Building the Kantorovich potential of three electrons on 9 sites of a Lieb lattice

A finite lattice model has three electrons, at most one per site. The sites are A (1,0), B (3,0), C (0,1), D (1,1), E (2,1), F (3,1), G (4,1), H (1,2), J (3,2):

    A   B
  C D E F G
    H   J

The Coulomb pair energy 36/r is rounded to w = 36, 25, 18, 16, 13, 12, 11, 9 at squared distances r² = 1, 2, 4, 5, 8, 9, 10, 16. The mean occupations are ρ = A 0.2, B 0.3, C 0.2, D 0.2, E 0.2, F 0.45, G 0.95, H 0.2, J 0.3. A plan is a mixture of configurations (lists of occupied sites) with these means, and V is the least mean repulsion of any plan. No quantum state with these occupations has less.

The pair energies are
   B  C  D  E  F  G  H  J
A 18 25 36 25 16 11 18 13
B    11 16 25 36 25 13 18
C       36 18 12  9 25 11
D          36 18 12 36 16
E             36 18 25 25
F                36 16 36
G                   11 25
H                      18

Given any potential u on the sites, call a configuration's repulsion minus its sum of u its net energy. If c is the lowest of the 84 net energies, averaging gives V ≥ c + Σ u_i ρ_i. Start from the Hartree potential Σ_{j≠i} w_ij ρ_j, rounded: u = A 48, B 62, C 41, D 58, E 69, F 75, G 43, H 48, J 62. The lowest is BDJ, with c = 50 − 62 − 58 − 62 = −132, so V ≥ −132 + 164.6 = 32.6.

If every lowest configuration has at most k electrons in a set S, but ρ(S) > k, raising u on S by δ gains δ(ρ(S) − k), until a fuller configuration ties. Each step scans many sets for an S with a large gain. It lists the configurations that are lowest, then one that ties with them soonest and its present net energy.
1. S = G has ρ = 0.95 but gets none from BDJ. BDG has 1 there, at 53 − 62 − 58 − 43 = −110, so δ = 22. Now u = (48, 62, 41, 58, 69, 75, 65, 48, 62), c = −132, V ≥ 53.5.
2. S = ABCFGHJ has ρ = 2.6 but gets 2 from BDG, BDJ, DFG, DGJ. AGJ has 3 there, at 49 − 48 − 65 − 62 = −126, so δ = 6. Now u = (54, 68, 47, 58, 69, 81, 71, 54, 68), c = −144, V ≥ 57.1.
3. S = BEFGJ has ρ = 2.2 but gets 2 from AGJ, BDG, BDJ, BGH, DFG, DGJ. BEG has 3 there, at 68 − 68 − 69 − 71 = −140, so δ = 4. Now u = (54, 72, 47, 58, 73, 85, 75, 54, 72), c = −152, V ≥ 57.9.
4. S = CG has ρ = 1.15 but gets at most 1 from AGJ, BDG, BDJ, BEG, BGH, DFG, DGJ, EGJ. CEG has 2 there, at 45 − 47 − 73 − 75 = −150, so δ = 2. Now u = (54, 72, 49, 58, 73, 85, 77, 54, 72), c = −154, V ≥ 58.2.
5. S = BFJ has ρ = 1.05 but gets at most 1 from AGJ, BDG, BEG, BGH, CEG, CFG, DFG, DGJ, EGJ. BCJ has 2 there, at 40 − 72 − 49 − 72 = −153, so δ = 1. Now u = (54, 73, 49, 58, 73, 86, 77, 54, 73), c = −155, V ≥ 58.25.
6. S = AEFH has ρ = 1.05 but gets at most 1 from AGJ, BCJ, BDG, BEG, BGH, BGJ, CFG, DFG, DGJ, EGJ. AFG has 2 there, at 63 − 54 − 86 − 77 = −154, so δ = 1. Now u = (55, 73, 49, 58, 74, 87, 77, 55, 73), c = −156, V ≥ 58.3.
7. S = BFJ has ρ = 1.05 but gets 1 from AFG, AGJ, BEG, BGH, CFG, DFG, EGJ, FGH. BCJ has 2 there, at 40 − 73 − 49 − 73 = −155, so δ = 1. Now u = (55, 74, 49, 58, 74, 88, 77, 55, 74), c = −157, V ≥ 58.35.

The lowest configurations can now be mixed into ρ, and such a plan attains the bound:
probability | configuration | repulsion | sum of u
0.2 | BGH | 25 + 13 + 11 = 49 | 206
0.2 | DFG | 18 + 12 + 36 = 66 | 223
0.15 | CFG | 12 + 9 + 36 = 57 | 214
0.15 | EGJ | 18 + 25 + 25 = 68 | 225
0.1 | AFG | 16 + 11 + 36 = 63 | 220
0.1 | AGJ | 11 + 13 + 25 = 49 | 206
0.05 | BCJ | 11 + 18 + 11 = 40 | 197
0.05 | BEG | 25 + 25 + 18 = 68 | 225
Hence V = 0.2·49 + 0.2·66 + 0.15·57 + 0.15·68 + 0.1·63 + 0.1·49 + 0.05·40 + 0.05·68 = 58.35, which is 24.2 below the mean field, Σ_{i<j} w_ij ρ_i ρ_j = 82.55. Relative to that 24.2, the gap was 106% initially, 5.2% after step 2, 0.62% after step 4 and 0.21% after step 6.